Particular solutions in a notched hexagon

The vertices are A(0, 0), B(5, 0), C(4, 3), D(2, 3), E(1, 2) and F(2, 1), anticlockwise. Enclose the lowest eigenvalues of the continuum −∇² with hard walls.

Bounds are rounded outwards (lower ones down, upper ones up), and the relative error ε is rounded up.

In polar coordinates about a corner, with θ = 0 on the next side and continuous across the polygon, write [ν] = J_ν(1.54r) sin νθ. If ν is a multiple of 180°/angle, this vanishes on both adjacent sides. The sum u of the terms below solves −∇²u = 1.54²u exactly, and is fitted to be small on the walls. Every fit starts from an accurate finite-element estimate of the level.

corner | angle | terms | r, θ at (3.2, 1.4) | value there
A | 26.57° | 1.71[6.776] | 3.493, 23.6° | 0.055
B | 71.57° | −0.08[2.515] | 2.280, 33.7° | −0.036
C | 108.43° | 1.44[1.660] + 0.02[3.320] | 1.789, 63.4° | 0.706
D | 135° | 1.51[4/3] − 2.13[8/3] − 0.02[4] | 2.000, 81.9° | 1.128
E | 90° | −2.89[2] − 2.37[4] | 2.280, 29.7° | −1.566
F | 288.43° | 1.03[0.624] − 0.57[1.248] − 0.71[1.872] − 0.27[2.496] − 0.13[3.120] + 2.6[3.744] − 1.09[4.368] | 1.265, 171.9° | 0.717

side | u at its midpoint, corner by corner | proved bound on its size along the side
AB | −0.217 − 0.643 + 0.652 + 0.211 = 0.003 | 0.039
BC | 0.406 + 0.754 − 0.228 − 0.928 = 0.004 | 0.025
CD | −0.2941 − 0.0037 − 0.3612 + 0.6595 = 0.0005 | 0.011
DE | 0.0417 + 0.0180 + 0.1334 − 0.1913 = 0.0018 | 0.0061
EF | −0.0085 + 0.0017 + 0.0946 − 0.0870 = 0.0008 | 0.0099
FA | 0.0031 − 0.4112 − 0.7884 + 1.2014 = 0.0049 | 0.0062

On the disc of radius 1.25 about (3.2, 1.4), the angular mean of u is 1.004 J₀(1.54r), whose square integrates to 1.004²π×1.25²(J₀² + J₁²), with J₀ = 0.267 and J₁ = 0.580 at the rim. So ‖u‖ ≥ 1.42. Then ε = (wall maximum)√area/‖u‖ ≤ 0.039√9.5/1.42 ≤ 0.085, and Moler–Payne puts a level between 1.54²/(1 ± ε), in [2.18, 2.60]. It is λ₁, since finite elements prove λ₂ ≥ 5.21. Longer sums, with the wavenumber refitted, give:

terms | relative error ε | lower | upper | time
24 | 0.016 | 2.348 | 2.426 | 0.3 s
32 | 0.0042 | 2.376 | 2.397 | 0.4 s
40 | 0.0013 | 2.3835 | 2.3898 | 0.6 s
48 | 0.00042 | 2.3856 | 2.3877 | 0.6 s

With one corner left out and all 40 terms placed at the others, ε is 0.61 without F (ν = 0.624), 0.015 without D (ν = 4/3), 0.0060 without C (ν = 1.660), 0.0013 without A (ν = 6.776), 0.00092 without E (ν = 2) and 0.00090 without B (ν = 2.515).

Higher levels are enclosed in the same way, and numbered by finite-element bounds on their neighbours.

level | the one before ≤ | the next ≥ | ε, 48 terms | enclosure
2 | 2.39 | 6.42 | 0.00022 | 5.2604 to 5.2628
3 | 5.27 | 8.54 | 0.0012 | 6.522 to 6.539
4 | 6.54 | 10.9 | 0.00063 | 8.668 to 8.680